A particle in a polyiamond of 41 triangles

·· ·· ·· ·· ·· ·· ·· ·· ·· ·· ·· ▲A
·· ·· ▲B ·· ▲C ·· ▲D ·· ▲E ▼F ▲G ▼H
·· ▲I ▼J ▲K ▼L ▲M ▼N ▲O ▼P ▲Q ▼R ▲S
·· ·· ▲T ▼U ▲V ▼W ▲X ▼Y ▲Z ▼a ▲b ▼c
▼d ▲e ▼f ▲g ▼h ▲i ▼j ▲k ▼l ·· ·· ··
·· ·· ·· ▼m ▲n ·· ·· ▼o ·· ·· ·· ··

These equilateral triangles of side 1 are joined along their common edges. Bound the lowest eigenvalue λ₁ of the continuum −∇² with hard walls. How fast do the bounds converge?

Bounds are rounded outwards (lower ones down, upper ones up), and the tabulated levels μ are rounded down. Gaps and errors come from the printed numbers.

The area is 41√3/4, so Faber–Krahn gives λ₁ ≥ 1.023. Along the three lattice directions, chord lengths ℓ are at most (5, 5, 4) in k; (6, 4, 4) in K, L and M; (5, 4, 4) in U, V, W, X, h, i and j. Each chord costs at least π²/ℓ², |∇ψ|² is 2/3 of the three squared derivatives' sum, and no triangle, listed or not, has a smaller Σ1/ℓ² than the first, so λ₁ ≥ (2π²/3)(1/25 + 1/25 + 1/16) ≥ 0.9376.

Crouzeix–Raviart functions are linear on each triangle and match only at edge midpoints. Their lowest level μ obeys μu = 16u − 4s, where s sums u over the other edges of an edge's two triangles. By Collatz–Wielandt, the largest s/u for any positive u on the 48 inner edges bounds μ from below:

edge | u | s | s/u ≤
AH | 4 | 13 | 3.250
BJ | 15 | 15 + 38 = 53 | 3.534
CL | 34 | 54 + 69 = 123 | 3.618
DN | 41 | 74 + 73 = 147 | 3.586
EF | 15 | 38 + 15 = 53 | 3.534
EP | 38 | 15 + 68 + 54 = 137 | 3.606
FG | 15 | 15 + 13 + 25 = 53 | 3.534
GH | 13 | 4 + 15 + 25 = 44 | 3.385
GR | 25 | 15 + 13 + 41 + 21 = 90 | 3.600
IJ | 15 | 15 + 38 = 53 | 3.534
JK | 38 | 15 + 15 + 54 + 55 = 139 | 3.658
KL | 54 | 34 + 38 + 55 + 69 = 196 | 3.630
KU | 55 | 38 + 54 + 41 + 68 = 201 | 3.655
LM | 69 | 34 + 54 + 74 + 88 = 250 | 3.624
MN | 74 | 41 + 69 + 88 + 73 = 271 | 3.663
MW | 88 | 69 + 74 + 86 + 93 = 322 | 3.660
NO | 73 | 41 + 74 + 68 + 83 = 266 | 3.644
OP | 68 | 38 + 73 + 83 + 54 = 248 | 3.648
OY | 83 | 73 + 68 + 89 + 74 = 304 | 3.663
PQ | 54 | 38 + 68 + 41 + 50 = 197 | 3.649
QR | 41 | 25 + 54 + 50 + 21 = 150 | 3.659
Qa | 50 | 54 + 41 + 55 + 32 = 182 | 3.640
RS | 21 | 25 + 41 + 10 = 76 | 3.620
Sc | 10 | 21 + 12 = 33 | 3.300
TU | 41 | 55 + 24 + 68 = 147 | 3.586
Tf | 24 | 41 + 16 + 29 = 86 | 3.584
UV | 68 | 55 + 41 + 86 + 66 = 248 | 3.648
VW | 86 | 88 + 68 + 66 + 93 = 315 | 3.663
Vh | 66 | 68 + 86 + 44 + 43 = 241 | 3.652
WX | 93 | 88 + 86 + 89 + 76 = 339 | 3.646
XY | 89 | 83 + 93 + 76 + 74 = 326 | 3.663
Xj | 76 | 93 + 89 + 46 + 49 = 277 | 3.645
YZ | 74 | 83 + 89 + 55 + 44 = 271 | 3.663
Za | 55 | 50 + 74 + 44 + 32 = 200 | 3.637
Zl | 44 | 74 + 55 + 32 = 161 | 3.660
ab | 32 | 50 + 55 + 12 = 117 | 3.657
bc | 12 | 10 + 32 = 42 | 3.500
de | 5 | 16 | 3.200
ef | 16 | 24 + 5 + 29 = 58 | 3.625
fg | 29 | 24 + 16 + 44 + 22 = 106 | 3.656
gh | 44 | 66 + 29 + 22 + 43 = 160 | 3.637
gm | 22 | 29 + 44 + 7 = 80 | 3.637
hi | 43 | 66 + 44 + 46 = 156 | 3.628
ij | 46 | 76 + 43 + 49 = 168 | 3.653
jk | 49 | 76 + 46 + 32 + 23 = 177 | 3.613
kl | 32 | 44 + 49 + 23 = 116 | 3.625
ko | 23 | 49 + 32 = 81 | 3.522
mn | 7 | 22 | 3.143

So μ ≥ 16 − 4×326/89 = 120/89, from XY. Liu's bound 1/λ₁ ≤ 1/μ + (0.1893h)² allows for what such functions miss on triangles of side h. With h = 1 it gives λ₁ ≥ 1.286. From above, take a continuous piecewise linear ψ with these values on the lattice with h = 1/2, where dots lie on the wall:

                                                 ·
                                               ·   ·
             ·       ·       ·       ·   ·   ·   0   ·
           ·   ·   ·   ·   ·   ·   ·   3   3   1   ·
         ·   1   ·   3   ·   4   ·   6   6   4   ·
       ·   1   3   7  10  12  12  11  10   8   4   ·
     ·   ·   ·   8  14  17  18  17  14  10   6   2   ·
           ·   7  13  18  20  19  16  10   6   3   ·
 ·   ·   ·   4   9  14  16  17  15   9   ·   ·   ·
   ·   0   2   5   7   9  10  10   7   ·
     ·   ·   ·   2   ·   ·   ·   3   ·
               ·   0   ·       ·   ·
                 ·   ·   ·       ·

With Σψ² = 5648 and Σψψ′ = 14981 over neighbouring pairs, λ₁ ≤ 32(16944 − 14981)/(16944 + 14981) ≤ 1.968. On finer meshes, the same two methods give:

h | edges | μ | lower | upper | gap/upper | time
1/2 | 219 | 1.62845 | 1.6050 | 1.9545 | 18% | 20 ms
1/4 | 930 | 1.7126 | 1.7060 | 1.8373 | 7.1% | 30 ms
1/8 | 3828 | 1.74659 | 1.74488 | 1.79630 | 2.9% | 0.1 s
1/16 | 15528 | 1.760466 | 1.76003 | 1.78082 | 1.2% | 1.2 s (also bounding λ₂ to λ₅)

Given λ₂ ≥ 2.97 from the last mesh, Lehmann–Goerisch with 4501 quartic functions narrows this to 1.77030 ≤ λ₁ ≤ 1.77043.

Against λ₁ ≈ 1.77037, halving h divides the lower bound's error by 2.57, 2.53 and 2.47 in turn, and the upper bound's by 2.75, 2.58 and 2.48. The widest corners are 300°, where ψ grows as r^(3/5), so the factor should tend to 2^(6/5) = 2.30 rather than 4.